Onsager's lower bound for Zr⁷⁺

Zr⁷⁺ (arsenic-like zirconium) has 33 electrons and a fixed nucleus, with H = Σᵢ(−½∇ᵢ² − 40/rᵢ) + W (continuum, nonrelativistic, atomic units), where W sums 1/rᵢⱼ over 528 pairs. Bound its lowest energy E by replacing W with a one-electron potential.

Bounds are rounded outwards (lower ones down, upper ones up). Gaps and percentages come from the printed numbers.

The Hartree–Fock determinant [Ar] 3d¹⁰ 4s² 4p³ ⁴S° gives E ≤ −3525.8. Its repulsion, 1220.6, is a spherical Hartree energy of 1328.3 less X = 107.7 for exchange and self-interaction. Dropping W leaves hydrogenic shells with 2, 8, 18 and 5 electrons, so E ≥ −40²(2/2 + 8/8 + 18/18 + 5/32) = −5050.0.

Smear each electron into a unit cloud ∝ exp(−|x − xᵢ|²/s²). By Newton's theorem two clouds repel by at most 1/rᵢⱼ, and the 33 clouds minus any screening charge σ have positive Coulomb energy, a square that we drop. If σ is a sum of Gaussians with charges q and radii a,

W ≥ Σᵢu(rᵢ) − D,  u(r) = Σq erf(r/√(a² + s²))/r − 1/(√(2π)s),  D = ΣΣqq′/√(π(a² + a′²)).

The electrons are now independent, so E is at least the sum of the 33 lowest levels of −½∇² − 40/r + u, less D. One Gaussian, with q = 28.1, a = 0.28 and s = 0.097, makes u = 28.1 erf(r/√0.087809)/r − 1/(0.097√(2π)) and D = 28.1²/(0.28√(2π)) ≤ 1125.04. Sturm counts bound the levels from below, per electron: 1s² −697.87, 2s² −106.80, 2p⁶ −104.23, 3s² −23.70, 3p⁶ −21.14, 3d¹⁰ −15.29, 4s² −12.26, 4p³ −11.45, so E ≥ −2620.73 − 1125.04 ≥ −3745.8.

Mean radii run from 0.038 to 1.2, so let each electron take, at each r, the allowed s that makes u largest. Each row refits the parameters (the first four rows start from the later ones), and its gap is measured from −3525.8.

Gaussians in σ | total charge | allowed widths | E ≥ | gap | gap/X | seconds
1 | 28.1 | 0.097 | −3745.8 | 220.0 | 2.04 | 0.9
4 | 33 | 0.081 | −3704.1 | 178.3 | 1.66 | 0.8
4 | 33.1 | 0.049, 0.15 | −3652.4 | 126.6 | 1.18 | 0.7
4 | 32.9 | 0.044, 0.099, 0.21 | −3641.6 | 115.8 | 1.08 | 1
1 | 27 | all | −3700.5 | 174.7 | 1.62 | 0.6
2 | 31 | all | −3631.8 | 106.0 | 0.984 | 0.7
3 | 31.9 | all | −3627.1 | 101.3 | 0.941 | 2
4 | 32.8 | all | −3625.7 | 99.9 | 0.928 | 3

Of the first row's gap, more Gaussians alone remove 19%, free widths alone 21%, and both 55%.

With the single width 0.081, (q, a) = (1.6, 0.084), (6.4, 0.13), (17.2, 0.35), (7.8, 0.92) gives D ≤ 1224.72 and, per electron, the lower bounds 1s² −680.87, 2s² −100.07, 2p⁶ −95.27, 3s² −22.08, 3p⁶ −19.51, 3d¹⁰ −13.87, 4s² −9.64, 4p³ −8.88, so E ≥ −2479.34 − 1224.72 ≥ −3704.1.

The last row's (q, a) = (1.9, 0.039), (6.5, 0.12), (16.4, 0.35), (8, 0.88) gives D ≤ 1290.21 (the unrounded sum of self-energies near 36.9, 140, 307, 29.0 and cross terms near 110, 99.8, 19.5, 325, 66.1, 156). At a few radii, with one term for each Gaussian and the smeared electron's self-energy last, adding the terms as rounded:

r | best s | u(r) | screened charge 40 − ru
0.02 | 0.027 | 43 + 59 + 53 + 10 − 15 = 150 | 37.0
0.05 | 0.035 | 31.3 + 55.7 + 52.3 + 10.2 − 11.4 = 138.1 | 33.1
0.1 | 0.051 | 18.5 + 46.9 + 51.0 + 10.2 − 7.8 = 118.8 | 28.1
0.2 | 0.083 | 9.5 + 30.8 + 46.6 + 10.0 − 4.8 = 92.1 | 21.6
0.5 | 0.18 | 3.80 + 12.99 + 30.43 + 9.10 − 2.22 = 54.10 | 13.0
1 | 0.38 | 1.90 + 6.50 + 16.30 + 6.88 − 1.05 = 30.53 | 9.5
2 | 0.86 | 0.95 + 3.25 + 8.18 + 3.91 − 0.46 = 15.83 | 8.3

Its lowest levels, beside those of the bare nucleus:

subshell | electrons | −40²/2n² | level ≥ | running sum
1s | 2 | −800 | −657.17 | −1314.34
2s | 2 | −200 | −95.63 | −1505.60
2p | 6 | −200 | −88.95 | −2039.30
3s | 2 | −88.9 | −20.06 | −2079.42
3p | 6 | −88.9 | −17.39 | −2183.76
3d | 10 | −88.9 | −12.34 | −2307.16
4s | 2 | −50.0 | −6.16 | −2319.48
4p | 3 | −50.0 | −5.31 | −2335.41

So E ≥ −2335.41 − 1290.21 ≥ −3625.7, and the gap of 99.9 is 2.8% of the upper bound's size and 8.2% of the repulsion. Deleting each Gaussian in turn, without refitting, costs 40, 193, 375 and 32.

Evaluating each step in the determinant splits the gap (uncertified):

source | first row | last row
smearing | 108.2 | 43.8
square: clouds about their mean | 69.3 | 54.4
square: that mean minus σ | 32.4 | 0.4
the rest: orbital relaxation, mesh and rounding | 10.1 | 1.3

The hole energy, u minus the potential of σ, stands in for exchange. Per electron:

orbital | ⟨r⟩ | s there | exchange | hole energy | ratio
1s | 0.038 | 0.031 | −13.7 | −20.6 | 1.5
2s | 0.17 | 0.074 | −5.17 | −9.09 | 1.8
2p | 0.14 | 0.064 | −5.05 | −10.1 | 2.0
3s | 0.47 | 0.17 | −2.33 | −4.13 | 1.8
3p | 0.46 | 0.16 | −2.17 | −4.22 | 1.9
3d | 0.45 | 0.16 | −1.88 | −4.19 | 2.2
4s | 1.2 | 0.47 | −0.669 | −1.54 | 2.3
4p | 1.2 | 0.47 | −0.655 | −1.45 | 2.2

Summed over the determinant's electrons, hole energies overshoot exchange by 14, 38, 39 and 4.1 in shells n = 1, 2, 3 and 4. The gap is 20 times the 4p orbital's binding energy, 4.93, far too coarse for ionization energies.